Temple's bound for H₈⁷⁺ as a piece of the square lattice

Nuclei 1–8, each of charge 1, are fixed in the xy plane at (0,0), (0,1), (1,0), (1,1), (2,0), (2,1), (3,0) and (3,1), in units of 2. An electron in ℝ³, at distances r₁, …, r₈ from them, has H = −½Δ − 1/r₁ − … − 1/r₈ in atomic units. We enclose its ground energy E from a trial function's mean ⟨H⟩ and variance σ².

Bounds are rounded outwards (lower ones down, upper ones up), and gaps come from the printed numbers. Each basis's ⟨H⟩ and Eckart's numerator are rounded up, and ρ and Eckart's denominator down.

The point group D₂h makes the sites within {1,2,7,8} and {3–6} equivalent. The distances, which the sums use unrounded, are
site | to 1 | to 2 | to 3 | to 4 | to 5 | to 6 | to 7 | to 8 | others' charge/distance, summed | ⟨H⟩ in its 1s orbital
1 | 0 | 2 | 2 | 2.83 | 4 | 4.47 | 6 | 6.32 | 2.15 | −2.59
3 | 2 | 2.83 | 0 | 2 | 2 | 2.83 | 4 | 4.47 | 2.68 | −3.09

The ground state has no node, so the group leaves it unchanged, and all trial functions below are invariant too. If ρ is at most the next level of that symmetry, then ⟨(H−E)(H−ρ)⟩ ≥ 0, so E ≥ ⟨H⟩ − σ²/(ρ − ⟨H⟩) once ⟨H⟩ < ρ. Birman–Schwinger with N Sturmian shells on each of the 8 sites and a bounded tail certifies these floors under the first three such levels:
N | lowest | second | third | time
2 | −5.63 | −5.57 | −4.28 | 10 ms
4 | −3.71 | −3.27 | −2.37 | 10 ms
6 | −3.51 | −2.86 | −2.06 | 30 ms
8 | −3.48 | −2.76 | −2.03 | 80 ms
12 | −3.47 | −2.73 | −2.03 | 0.6 s
15 | −3.465 | −2.718 | −2.021 | 2.6 s
So take ρ = −2.72.

As a first trial function u, add up
2e^(−0.6rᵢ²) + e^(−4rᵢ²) for i = 1,2,7,8;
10e^(−0.6rᵢ²) + 6e^(−4rᵢ²) for i = 3–6.
With T = −½Δ and V = T − H, normalized u has ⟨T⟩ = 0.625, ⟨V⟩ = 4.032, ‖Tu‖² = 1.369, 2⟨Tu,Vu⟩ = 6.875 and ⟨V²⟩ = 17.562. So ⟨H⟩ is in [−3.408, −3.407] and σ² = ‖Hu‖² − ⟨H⟩² ≈ 1.369 − 6.875 + 17.562 − 11.610, from unrounded integrals, is at most 0.446, which gives E ≥ −3.408 − 0.446/0.687 ≥ −4.06.

Now give each site Gaussians with exponents 0.03×2.5ʲ, j = 0–31 for s, 1–10 for p, 1–6 for d and 2–4 for f, and keep their combinations of that symmetry; the interval integrals take 12 s. Temple uses the Ritz vector, and Lehmann's bound is Temple's maximized over the basis, which grows in j or in angular momentum, whichever gives the smaller σ². The split is the percentage of σ² within 0.1 of a site, from 0.1 to 1, and beyond 1 (uncertified).
basis | size | ⟨H⟩ | σ² ≤ | split | Temple | Lehmann | its gap/(−E)
s, j≤3 | 8 | −3.369 | 0.546 | 32/51/17 | −4.22 | −4.15 | 23%
s, j≤6 | 14 | −3.417 | 0.343 | 65/21/14 | −3.91 | −3.86 | 13%
s, j≤10 | 22 | −3.418 | 0.138 | 37/27/36 | −3.62 | −3.60 | 5.3%
sp, j≤10 | 62 | −3.4613 | 0.0546 | 84/7/9 | −3.535 | −3.531 | 2.0%
sp, j≤15 | 72 | −3.4614 | 0.0133 | 39/26/35 | −3.480 | −3.477 | 0.45%
spd, j≤15 | 108 | −3.46293 | 0.00580 | 84/6/10 | −3.4708 | −3.4703 | 0.21%
spd, j≤20 | 118 | −3.46293 | 0.00141 | 36/23/41 | −3.4649 | −3.4646 | 0.048%
spdf, j≤20 | 142 | −3.463026 | 0.000614 | 82/7/11 | −3.46386 | −3.46380 | 0.022%
spdf, j≤25 | 152 | −3.463026 | 0.000180 | 37/25/38 | −3.46327 | −3.46321 | 0.0053%
spdf, j≤31 | 164 | −3.463026 | 0.000133 | 14/34/52 | −3.46321 | −3.46315 | 0.0036%
In the last row Temple's bound is 0.000133/0.743 ≈ 0.00018 under ⟨H⟩, and beats the Sturmian floor −3.465.

Raising the top exponent from 27940 to 2.7×10⁶ divides σ² by 4.1 and lifts Temple's bound by 0.0059, while the unrounded ⟨H⟩ moves by 7×10⁻⁹. A missing cusp costs variance in proportion to (charge × ψ)² at the site. The best ψ has |ψ| = 0.075 at {1,2,7,8} and |ψ| = 0.33 at {3–6}, which, counting every site, predicts shares of 5% and 95%; within 0.1 of the sites, the row spd, j≤15 has 5% and 95%.

Leaving out some of the 164 functions moves the two unrounded bounds as follows:
left out | ⟨H⟩ rises by | Lehmann falls by
j>10 | 6.0×10⁻⁶ | 0.060
exponents up to 0.075 | 4.5×10⁻⁷ | 2.4×10⁻⁶
p | 0.0015 | 0.013
d | 0.00078 | 0.0043
f | 9.4×10⁻⁵ | 0.00072
those on {1,2,7,8} | 0.0025 | 0.0015
those on {3–6} | 0.13 | 0.25

The second level's floor from N = 2, −5.57, is under E itself and can't serve as ρ. With ρ = −3.27 from N = 4, Temple's last gap would be 0.00069 in place of 0.00018. Ignoring symmetry, ρ couldn't exceed the first excited level, about −3.122 (uncertified), which would widen the gap at least 2.1-fold. Lehmann's method with two levels under ρ = −2.03 gives E ≥ −3.46309. Its floor for the second level of this symmetry, with the second Ritz value, puts that level in [−2.712931, −2.712841], which is [0.75009, 0.75025] above E. By Eckart's inequality, at most (⟨H⟩ − E)/(ρ − E) ≤ 6.4×10⁻⁵/0.743 ≤ 8.7×10⁻⁵ of the last Ritz vector's squared norm lies outside the true state. Altogether −3.46309 ≤ E ≤ −3.463026.